An exciton moving across a magnetic field

An electron and a hole with mass ratio m_h/m_e = 4 have pseudomomentum K = 2 across a field B = 1, which puts their guiding centres K/B = 2 apart. In units with reduced mass and Coulomb coupling 1, their relative motion has H = ½(p + A)² + 0.08(x − 2)² + 0.08y² − 1/r, with A = (−0.3y, 0.3x, 0). Enclose E, the second level with even parity under z → −z, in the 3D continuum.

Bounds, including intermediate ones, are rounded outwards (lower ones down, upper ones up). Gaps and percentages come from the printed numbers.

Expanded, H = H₀ − 1/r with H₀ = ½p² + 0.125ρ² − 0.32x + 0.3L_z + 0.32, where ρ² = x² + y². Its normal modes have Ω⁴ − 0.68Ω² + 0.0256 = 0, or Ω = 0.2 and 0.8, and motion along z is free. So its spectrum in the sector starts at E₀ = 0.5.

Giving 0.165p² to the attraction puts its level n = 2 at −0.125/0.33. Then H₀ − 0.165p² has Ω⁴ − 0.515Ω² + 0.006006 = 0, or Ω = 0.10927 and 0.70927; and a classical minimum of −0.12263, so it's at least 0.2866. Together, E ≥ −0.0922.

To prove E ≥ ε, show that H − ε has at most one negative eigenvalue. For a share t of the kinetic energy, write H − ε = [t(p² + λ²)/2 − 1/r] + W. The bracket is diagonal in the Sturmians, which are Coulomb functions with the common exponent λ and ⟨1/r⟩ = 1. Its entries are tλn − 1, with n = radial nodes + ℓ + 1, so only the first few are negative. If W ≥ 0, then W ≥ WP(PWP)⁻¹PW for any projector P (Aronszajn), and with P on a few Sturmians that leaves a finite matrix.

Now P takes all Sturmians with n ≤ N. The upper bound is Rayleigh–Ritz's in the same shells, with its own λ, and both are checked in interval arithmetic.
N | functions | λ | t | lower | upper | gap/binding | seconds, given λ
2 | 4 | 1.6 | 0.23 | 0.07 | 0.63 | 2.3 | 0.02
3 | 10 | 1.6 | 0.182 | 0.168 | 0.44 | 1.1 | 0.02
5 | 35 | 1.6 | 0.152 | 0.225 | 0.300 | 0.31 | 0.04
7 | 84 | 1.6 | 0.144 | 0.244 | 0.268 | 0.098 | 0.08
10 | 220 | 2 | 0.1 | 0.2528 | 0.2571 | 0.018 | 0.2
14 | 560 | 2 | 0.099 | 0.25505 | 0.25553 | 0.0020 | 2
The binding energy obeys 0.24447 ≤ E₀ − E ≤ 0.24495, and relative gaps use its lower end. The earlier lower bound falls short of the best upper one by 142% (shared kinetic energy).

Keeping only the lowest angular momenta, at N = 10 and the same λ, with t searched afresh:
max ℓ | its weight in ψ at N = 14 (uncertified) | lower | upper
0 | 0.1466 | none found | 1.092
1 | 0.2955 | 0.07 | 0.54
2 | 0.2828 | 0.171 | 0.38
3 | 0.1530 | 0.217 | 0.312
4 | 0.0692 | 0.235 | 0.283

The best Ritz function's moments (uncertified) are ⟨1/r⟩ ≈ 0.495, ⟨x²⟩ ≈ 4.81, ⟨y²⟩ ≈ 1.26, ⟨z²⟩ ≈ 4.09, ⟨x⟩ ≈ 1.78 and ⟨L_z⟩ ≈ −1.60.

Other levels, bounded the same way:
sector | level | lower | upper | level − E ≥ | ≤
odd in z | 1 | 0.3026 | 0.3079 | 0.0470 | 0.0529
even in z | 1 | −0.08974 | −0.08973 | −0.34527 | −0.34478

Varying m_h/m_e, which leaves E₀ the same:
m_h/m_e | binding at least | at most
2 | 0.1680 | 0.1731
4 | 0.24447 | 0.24495
5 | 0.2666 | 0.2679